Lower bounds from smaller clusters, for a negative biexciton with hole mass 1 and electron masses 3, 3 and 2

Five point charges move in continuous three-dimensional space, with H = Σ pᵢ²/2mᵢ + Σᵢ<ⱼ qᵢqⱼ/rᵢⱼ and ħ = 1. Particles 1 to 5 have charges −1, −1, −1, +1, +1 and masses 3, 3, 2, 1, 1. E is the bottom of the spectrum, at zero total momentum, with identical particles symmetric in space. Labels such as 14 name groups of particles. Bound E by splitting H.

Bounds are rounded outwards (lower ones down, upper ones up), with each ν in the sums over pairs rounded down. Gaps, and percentages of them, come from the printed numbers.

If H is split into pieces, E is at least the sum of their ground energies. An attraction −g/r with kinetic energy νk²/2, where the momentum k is conjugate to the separation, has the ground energy −g²/(2ν). An isolated pair has ν = 1/mᵢ + 1/mⱼ:
attracting pairs | g | ν | energy alone
14, 15, 24, 25 | 1 | 4/3 | −0.375
34, 35 | 1 | 1.5 | −1/3

Drop the repulsions (12, 13, 23, 45) and divide each particle's kinetic energy equally among its attractions. Rounded down, the pairs get ν₁₄ = ν₁₅ = ν₂₄ = ν₂₅ = 0.5; ν₃₄ = ν₃₅ = 7/12, so E ≥ −½[4 × 1/0.5 + 2 × 1/(7/12)] ≥ −5.7143. Better, particle 1 gives 0.5 to 14 and 0.5 to 15; 2 gives 0.5 to 24 and 0.5 to 25; 3 gives 0.5 to 34 and 0.5 to 35; 4 gives 0.36 to 14, 0.36 to 24 and 0.28 to 34; 5 gives 0.36 to 15, 0.36 to 25 and 0.28 to 35. Then ν₁₄ = ν₁₅ = ν₂₄ = ν₂₅ = 0.5266; ν₃₄ = ν₃₅ = 0.53, and E ≥ −½[4 × 1/0.5266 + 2 × 1/0.53] ≥ −5.6848.

At zero total momentum p₁ can be eliminated, and any combination Σcₙpₙ with cⱼ − cᵢ = 1 (and c₁ = 0) is conjugate to the separation of i and j. A semidefinite program picks
k₁₄ = 0.457p₂ + 0.463p₃ + p₄ + 0.332p₅, ν₁₄ = 0.797
k₁₅ = 0.457p₂ + 0.463p₃ + 0.332p₄ + p₅, ν₁₅ = 0.797
k₂₄ = −0.457p₂ + 0.006p₃ + 0.543p₄ − 0.124p₅, ν₂₄ = 0.797
k₂₅ = −0.457p₂ + 0.006p₃ − 0.124p₄ + 0.543p₅, ν₂₅ = 0.797
k₃₄ = −0.535p₃ + 0.465p₄ − 0.113p₅, ν₃₄ = 0.857
k₃₅ = −0.535p₃ − 0.113p₄ + 0.465p₅, ν₃₅ = 0.857
To three decimals, Σνk² is 0.666p₂² + 0.832p₃² + 1.328p₄² + 1.328p₅² + 0.666p₂·p₃ + 0.665p₂·p₄ + 0.665p₂·p₅ + 0.664p₃·p₄ + 0.664p₃·p₅ + 0.664p₄·p₅, and twice the kinetic energy is 0.667p₂² + 0.833p₃² + 1.333p₄² + 1.333p₅² + 0.667p₂·p₃ + 0.667p₂·p₄ + 0.667p₂·p₅ + 0.667p₃·p₄ + 0.667p₃·p₅ + 0.667p₄·p₅. Unrounded, the latter minus the former is positive semidefinite. So E ≥ −½[4 × 1/0.797 + 2 × 1/0.857] ≥ −3.6763.

A triple can also keep part of a repulsion. Each takes a positive part of the kinetic form, which fixes its three ν (rounded here, with their shares of the isolated values; the rest of each is spent in triples that lack that pair). Its energy is at least inf (hφ)/φ for its Hamiltonian h and any φ > 0 (Barta). Here log φ is a polynomial of 255 terms in compactified distances, and Bernstein expansions verify the infimum. With optimized shares:
145 (and likewise 245): potential −0.26/r₁₄ − 0.26/r₁₅ + 0.32/r₄₅, with ν₁₄ = 0.2916 (22%), ν₁₅ = 0.2916 (22%), ν₄₅ < 0.0001. Its pair 14 alone would have −0.1159, and the triple is above −0.11667.
345: potential −0.29/r₃₄ − 0.29/r₃₅ + 0.36/r₄₅, with ν₃₄ = 0.3683 (25%), ν₃₅ = 0.3683 (25%), ν₄₅ < 0.0001. Its pair 34 alone would have −0.1142, and the triple is above −0.11456.
124 (and likewise 125): potential −0.41/r₁₄ − 0.41/r₂₄ + 0.5/r₁₂, with ν₁₄ = 0.4745 (36%), ν₂₄ = 0.4745 (36%), ν₁₂ = 0.0012 (0.18%). Its pair 14 alone would have −0.1771, and the triple is above −0.17846.
134 (and likewise 135, 234, 235): potential −0.33/r₁₄ − 0.355/r₃₄ + 0.5/r₁₃, with ν₁₄ = 0.3791 (28%), ν₃₄ = 0.4387 (29%), ν₁₃ = 0.0022 (0.26%). Its pair 34 alone would have −0.1436, and the triple is above −0.14386.
So E ≥ −2 × 0.11667 − 0.11456 − 2 × 0.17846 − 4 × 0.14386 ≥ −1.2803.

From above, 300 correlated Gaussians give E ≤ −0.8180, in ball arithmetic. Relative to that energy:
pieces | E ≥ | gap | seconds
pairs, equal shares | −5.7143 | 599% | –
pairs, tuned shares | −5.6848 | 595% | –
pairs, mixed momenta | −3.6763 | 349% | 0.02
triples | −1.2803 | 57% | 76
Thus −1.2803 ≤ E ≤ −0.8180, from the row for triples. Triples close 84% of the gap that pairs leave.

The rest is uncertified. The triples' own trial energies add up to −1.2749, so up to about 1.2% of their gap comes from bounding them, and the rest from the splitting. With the repulsions dropped, the best triples would give about −3.54. In the Gaussian state the repulsion is 0.325 (12), 0.554 (13, 23) and 0.344 (45), or 43% of the pairs' gap of 2.8583. Each triple's mean in that state exceeds its bound. The last column is the loss, relative to |E|, of the best splitting without that triple and its copies.
triple | mean | excess, over all copies | loss without it
145 (×2) | −0.08160 | 0.07014 | 20%
345 | −0.05533 | 0.05923 | 6.8%
124 (×2) | −0.13580 | 0.08532 | 35%
134 (×4) | −0.08198 | 0.24752 | 86%

The relaxations' optimal ⟨1/r⟩, beside the Gaussian state's:
pairs | coupling | pairs' optimum | triples' optimum | Gaussians
12 | +1 | dropped | 0.024 | 0.325
13, 23 | +1 | dropped | under 0.003 | 0.277
14, 15, 24, 25 | −1 | 1.25 | 0.45 | 0.513
34, 35 | −1 | 1.17 | 0.39 | 0.404
45 | +1 | dropped | under 0.003 | 0.344